The transverse-field Ising model on an 8-site fragment of the face-centred cubic lattice, at Γ = 1

With Pauli matrices on 8 sites, H = C − Γ Σ Xᵢ and C = Σ J ZᵢZⱼ over 12 bonds:
J = 1 on 1–2, 1–4, 1–5, 2–3, 2–5, 3–5, 4–6, 4–7, 5–7, 6–7, 6–8, 7–8
Bound the lowest energy E₀.

Bounds are rounded outwards (lower ones down, upper ones up), and the values g(b) are rounded down before they are summed. Errors come from the printed bounds.

C is least, −8, in 2 configurations, such as {1,3,6,7} down, which frustrates 2–5, 6–7. So −8 − 8×1 = −16 ≤ E₀ ≤ −8. Give each site half of its bonds' energy, of size at most ½Σ|J|. Xᵢ anticommutes with that, so E₀ ≥ −2×√(1² + 1²) − 4×√(1² + 1.5²) − 2×√(1² + 2²) ≥ −14.512. That ignores frustration. Sharing out only 0.6C, and bounding the rest by C's minimum, E₀ ≥ −0.4×8 − 2×√(1² + 0.6²) − 4×√(1² + 0.9²) − 2×√(1² + 1.2²) ≥ −14.038.

No off-diagonal element is positive, so E₀ ≥ min Hψ/ψ over configurations, for any ψ > 0 (Barta). Take ψ = r^(C/2) with r = 0.7. If flipping site i raises C by 2bᵢ, then Hψ/ψ = Σ g(bᵢ) with g(b) = −b/2 − 0.7ᵇ, which is at least −2.241 at b = 4, −1.843 at 3, −1.49 at 2, −1.2 at 1, −1 at 0, −0.929 at −1, −1.041 at −2, −1.416 at −3, −2.165 at −4. The worst configuration at each value of C:
C | configurations | down spins of the worst | Hψ/ψ
−8 | 2 | {1,3,6,7} | 2g(3) + 4g(2) + 2g(1) ≥ −12.046
−6 | 8 | {1,3,7} | g(4) + g(3) + 2g(2) + 2g(1) + g(0) + g(−1) ≥ −11.393
−4 | 38 | {2,4,5} | 2g(3) + 2g(2) + g(1) + g(0) + g(−1) + g(−2) ≥ −10.836
−2 | 64 | {3,6,7} | 3g(2) + 2g(1) + g(0) + g(−1) + g(−3) ≥ −10.215
0 | 56 | {2,4} | 2g(3) + g(1) + g(0) + g(−1) + 3g(−2) ≥ −9.938
2 | 40 | {1,3} | g(3) + g(2) + g(1) + g(0) + g(−1) + g(−2) + g(−3) + g(−4) ≥ −11.084
4 | 24 | {1,2,3} | g(2) + g(1) + g(0) + 2g(−1) + g(−2) + g(−3) + g(−4) ≥ −10.17
6 | 16 | {2} | g(3) + g(0) + g(−1) + 2g(−2) + 2g(−3) + g(−4) ≥ −10.851
8 | 6 | {3} | g(2) + g(−1) + 2g(−2) + 3g(−3) + g(−4) ≥ −10.914
12 | 2 | {} | 2g(−2) + 4g(−3) + 2g(−4) ≥ −12.076
So Barta's bound is E₀ ≥ −12.076.

The eigenvector certifies −10.53227 ≤ E₀ ≤ −10.53226. It has mean X ≈ 0.67, and weight ≈ 0.33 on the 2 minima of C. Optimized Barta and Rayleigh bounds, with sizes counted after symmetry, and errors from that upper end relative to the 2.53226 that it gains below −8:
  log ψ ∝ C (1 parameter): −12.049 (60%) and −10.270 (10%)
  a weight per bond (7 parameters): −11.285 (30%) and −10.385 (5.8%)
  + ZᵢZⱼ at distance 2 (12 parameters): −10.762 (9.1%) and −10.508 (0.96%)
  + all ZᵢZⱼ (16 parameters): −10.686 (6.1%) and −10.520 (0.48%)
  + any function of each bᵢ (20 parameters): −10.647 (4.5%) and −10.5243 (0.31%)
Minimizing ⟨H⟩ subject only to ⟨O†O⟩ ≥ 0 needs no enumeration. It gives −10.850 (13%; 52 moments) with O spanned by 1 and single Paulis, −10.850 (13%; 109 moments) with bond ZZ too and −10.549 (0.66%; 638 moments, 0.2 s) with all bond strings.

The two simple lower bounds at other fields, each retuned, with wC shared out among the sites and the rest bounded by C's minimum:
Γ | w | anticommutation ≥ | r | Barta ≥ | E₀ ≤
0.25 | 0.15 | −9.51 | 0.481 | −8.53 | −8.14
3 | 1 | −26.96 | 0.8606 | −25.88 | −24.88
10 | 1 | −80.95 | 0.9525 | −80.64 | −80.28